Six s and d bosons between the O(6) and SU(3) limits: the lowest L = 2 level

In the interacting boson model of a nucleus, six bosons occupy one s and five d states. With n_d the number of d bosons, d̃_m = (−1)^m d_(−m) and T_k = [d† × d̃] coupled to rank k,
H = −Q·Q, Q = d†s + s†d̃ − 0.6 (√7/2) T₂,
in units of the quadrupole strength. Bound E, the lowest energy with angular momentum L = 2.

After allowing for any numerical error, bounds are rounded outwards (lower ones down, upper ones up), and gaps come from the printed numbers. In the pair matrices, diagonal elements are rounded down, and the others away from zero.

Q = 0.4 Q′ + 0.6 Q″ mixes generators of O(6) and SU(3), so Q·Q = 0.4 Q′·Q′ + 0.6 Q″·Q″ − 0.42 T₂·T₂. In the labels σ of O(6) and τ of O(5), Q′·Q′ = σ(σ + 4) − τ(τ + 3), while Q″·Q″ = C/2 − 3L(L + 1)/8 with the SU(3) Casimir C = λ² + μ² + λμ + 3λ + 3μ, and T₂·T₂ = [4n_d(n_d + 5) − 4τ(τ + 3) + L(L + 1)]/14. So at L = 2, H = f − 0.4 σ(σ + 4) − 0.3 C, with f = 0.6 n_d + 0.12 n_d² + 0.28 τ(τ + 3) + 1.53, and E is at least the sum of the parts' minima. This L allows τ = 1, 2, 4, 5 with n_d = τ, τ + 2, …, and f is least at n_d = 1, τ = 1. With σ ≤ 6 and C ≤ 12·15 (at λ = 12, μ = 0), E ≥ 3.37 − 24 − 54 ≥ −74.63. The first two parts both conserve τ, and together are tridiagonal in n_d, since σ(σ + 4) = 6·10 − P†P with P = d̃·d̃ − s². At τ = 1 the diagonal is (−12.63, −10.47, −0.95) and the off-diagonal −0.4·(√280, √216), with no eigenvalue below −19.20. Next, τ = 2 has none below −17.02, τ = 4 none below −10.12 and τ = 5 none below −5.27. So E ≥ −19.20 − 54 ≥ −73.20.

H is also a sum over 15 pairs, once one-body terms are shared among 5 partners. On the pair states (s², d²) of spin 0, (sd, d²) of spin 2 and d² of spin 4, the pair Hamiltonian, rounded so that its lowest eigenvalues can only fall, is [−2, −4.4722; −4.4722, −1.912], [−3.326, 2.245; 2.245, −0.382] and −1.012, with lowest eigenvalues ≥ −6.4285, −4.5386 and −1.012. So E ≥ 15·(−6.4285) ≥ −96.43. Fixing ⟨L·L⟩ = 6 gives −72.35. That optimum is no state, since its unrounded moments give ⟨|d†s − s†d̃|²⟩ ≈ −28 and ⟨T₃·T₃⟩ ≈ −4.9.

Squares of one-body operators can't be negative, so they can be subtracted from H first, as can any multiple of L·L − 6, which vanishes in this sector. The best choice, rounded, is O₁†·O₁ + 0.3636 (L·L − 6), with O₁ = −0.198 d†s + 0.317 s†d̃ + 0.036 (√7/2) T₂. The pair matrices become [−1.933, −4.1915; −4.1915, 1.6783], [−3.8164, 2.237; 2.237, 1.0322] and −4.6904, with lowest eigenvalues ≥ −4.6913, −4.6908 and −4.6904. So E ≥ 15·(−4.6913) ≥ −70.37. Unrounded, the bound is −70.37. Reoptimized, it falls to −70.71 without the squares of rank 2, while any other one kind can be left out to these digits.

The lowest L = 2 states of the three symmetry limits, and diagonalization (41 states), give upper bounds. The relaxations' moments are uncertified.
source | bound on E | ⟨n_d⟩ | ⟨n_d²⟩ | ⟨Q·Q⟩
U(5) vibrator | ≤ −36.62 | 1.00 | 1.00 | 36.63
O(6) γ-soft rotor | ≤ −59.07 | 2.43 | 7.43 | 59.07
SU(3) rotor | ≤ −68.10 | 3.73 | 15.38 | 68.10
diagonalization | ≤ −69.55 | 3.17 | 11.60 | 69.56
with squares (20 ms) | ≥ −70.37 | 3.07 | 12.72 | 70.36
pairs and L·L (20 ms) | ≥ −72.35 | 2.88 | 17.30 | 72.34
So −70.37 ≤ E ≤ −69.55. Relative to the quadrupole energy 69.56, the gaps are 7.3% for the separate Casimirs, 5.2% for the tridiagonal bound, 4.0% for pairs with ⟨L·L⟩ fixed and 1.2% with squares.

Two lower bounds and the upper bound, for even L up to 8:
L | tridiagonal | with squares | E ≤
0 | −76.14 | −72.55 | −71.91
2 | −73.20 | −70.37 | −69.55
4 | −67.45 | −65.27 | −64.17
6 | −58.83 | −57.26 | −55.91
8 | −47.29 | −46.33 | −44.91
E(2) − E(0) lies between 1.54 and 3.00, and the ratio [E(4) − E(0)]/[E(2) − E(0)] between 2.42 and 5.03, which excludes a harmonic vibrator's 2.